The order of the levels of the Lennard-Jones (8,4) potential

In the continuum in three dimensions, H = −∇² + V(r) (ħ = 1, mass ½), with V(r) = 150(1/r⁸ − 2/r⁴). A level's label starts with its number of radial nodes plus one. In what order do the lowest levels come, and how short a proof does each step have?

Bounds are rounded outwards (lower ones down, upper ones up), and each staircase's heights away from the curve that it bounds, sometimes with an extra margin. Gaps between levels come from the printed numbers.

At a fixed energy ε, the reduced radial function obeys w″ = Qw, with Q = ℓ(ℓ + 1)/r² + (V − ε). By Sturm's theorem its zeros count the sector's levels below ε, and raising Q can only remove zeros. So a staircase above Q can prove that one level is below ε, and a staircase below Q that the next is above. The table lists consecutive levels from a validated integration, with the running number of states, not counting spin. It then gives the gap to the next level, between the middles of their intervals and relative to the lower one's binding energy, a separating ε, and the fewest steps found for the two staircases, with at most 60 each and round radii.

level | E between | states | gap | ε | steps
1s | −105.87 and −105.86 | 1 | 1.7% | – | none found
1p | −104.12 and −104.11 | 4 | 3.4% | – | none found
1d | −100.63 and −100.62 | 9 | 5.2% | −98 | 41 + 34
1f | −95.42 and −95.41 | 16 | 7.2% | −92 | 31 + 24
1g | −88.54 and −88.53 | 25 | 9.6% | −84 | 23 + 20
1h | −80.04 and −80.03 | 36 | 13% | −75 | 21 + 14
1i | −69.99 and −69.98 | 49 | 16% | −64 | 17 + 12
1j | −58.48 and −58.47 | 64 | 20% | −53 | 19 + 18
2s | −46.97 and −46.96 | 65 | – | – | –

Two of these pairs of staircases are written out below. On a step of height ±k², let a be k times its length. Then y = w′/w becomes k(y + k tanh a)/(k + y tanh a) for +k², and k(y − k tan a)/(k + y tan a) for −k². w starts at zero, and the last step adds a zero if it's entered with y < −k. A wall is an infinitely high step, which starts w at zero or ends the count. Each row gives the radius where a step ends, its height (proved in interval arithmetic), a, the new y and the zeros so far. The proof itself uses unrounded a and y.

For 1i < −64, Q = 150/r⁸ − 300/r⁴ + 42/r² + 64, and a staircase above Q must give at least one zero:
r | height | a | y | zeros
0.76 | wall | – | ∞ | 0
0.82 | 585.2 | 1.451 | 27.00 | 0
0.855 | 196.8 | 0.4910 | 17.80 | 0
0.885 | 85.4 | 0.2772 | 13.35 | 0
0.915 | 27.2 | 0.1565 | 10.13 | 0
0.945 | −8.5 | 0.08746 | 7.570 | 0
0.975 | −29.2 | 0.1621 | 5.440 | 0
1.075 | −40.1 | 0.6332 | 0.4851 | 0
1.11 | −34.4 | 0.2053 | −0.7236 | 0
1.145 | −27.7 | 0.1842 | −1.749 | 0
1.18 | −20.6 | 0.1589 | −2.639 | 0
1.22 | −12.6 | 0.1420 | −3.521 | 0
1.27 | −3.1 | 0.08803 | −4.464 | 0
1.335 | 8 | 0.1838 | −5.539 | 0
1.44 | 22.6 | 0.4992 | −7.236 | 0
1.785 | 49.1 | 2.417 | 20.72 | 1
∞ | 65.5 | – | k ≈ 8.093 | 1

For 1j > −64, Q = 150/r⁸ − 300/r⁴ + 56/r² + 64, and a staircase below Q must give no zeros:
r | height | a | y | zeros
0.82 | 217.5 | 12.09 | 14.75 | 0
0.86 | 92.5 | 0.3847 | 11.70 | 0
0.89 | 37.5 | 0.1837 | 9.509 | 0
0.92 | 3.6 | 0.05692 | 7.484 | 0
0.96 | −20.6 | 0.1815 | 5.106 | 0
1.1 | −31.4 | 0.7845 | −0.2555 | 0
1.15 | −24.7 | 0.2485 | −1.537 | 0
1.2 | −16.2 | 0.2012 | −2.557 | 0
1.25 | −7 | 0.1323 | −3.338 | 0
1.3 | 2.1 | 0.07246 | −3.880 | 0
1.4 | 10.4 | 0.3225 | −4.599 | 0
∞ | 24.6 | – | k ≈ 4.960 | 0

For 1j < −53, Q = 150/r⁸ − 300/r⁴ + 56/r² + 53, and a staircase above Q must give at least one zero:
r | height | a | y | zeros
0.76 | wall | – | ∞ | 0
0.82 | 598.4 | 1.468 | 27.21 | 0
0.86 | 206.6 | 0.5749 | 17.49 | 0
0.89 | 81.6 | 0.2710 | 13.15 | 0
0.92 | 26.6 | 0.1547 | 10.02 | 0
0.94 | −7.3 | 0.05404 | 8.222 | 0
0.97 | −21.7 | 0.1397 | 6.062 | 0
1 | −34.9 | 0.1772 | 4.227 | 0
1.05 | −40.9 | 0.3198 | 1.731 | 0
1.1 | −35.6 | 0.2983 | −0.09564 | 0
1.15 | −27.1 | 0.2603 | −1.489 | 0
1.2 | −17.8 | 0.2110 | −2.588 | 0
1.25 | −8.8 | 0.1483 | −3.486 | 0
1.3 | −0.5 | 0.03536 | −4.253 | 0
1.35 | 7.1 | 0.1332 | −4.946 | 0
1.4 | 13.7 | 0.1851 | −5.650 | 0
1.5 | 24.5 | 0.4950 | −7.089 | 0
2 | 48.9 | 3.496 | 9.178 | 1
∞ | 55.7 | – | k ≈ 7.463 | 1

For 2s > −53, Q = 150/r⁸ − 300/r⁴ + 53, and a staircase below Q must give at most one zero:
r | height | a | y | zeros
0.78 | 337.3 | 14.33 | 18.37 | 0
0.82 | 123.2 | 0.4440 | 13.61 | 0
0.85 | 28.7 | 0.1607 | 10.29 | 0
0.87 | −13.7 | 0.07403 | 8.306 | 0
0.89 | −44.2 | 0.1330 | 6.355 | 0
0.91 | −65.6 | 0.1620 | 4.460 | 0
0.94 | −85.2 | 0.2769 | 1.615 | 0
1.15 | −97.1 | 2.069 | 28.20 | 1
1.2 | −69.5 | 0.4168 | 9.813 | 1
1.25 | −56.8 | 0.3768 | 4.508 | 1
1.3 | −44.8 | 0.3347 | 1.766 | 1
1.35 | −33.7 | 0.2903 | 0.02979 | 1
1.4 | −23.8 | 0.2439 | −1.183 | 1
1.45 | −15 | 0.1936 | −2.066 | 1
1.5 | −7.2 | 0.1342 | −2.710 | 1
1.55 | −0.5 | 0.03536 | −3.163 | 1
1.65 | 5.5 | 0.2345 | −3.805 | 1
∞ | 15.2 | – | k ≈ 3.899 | 1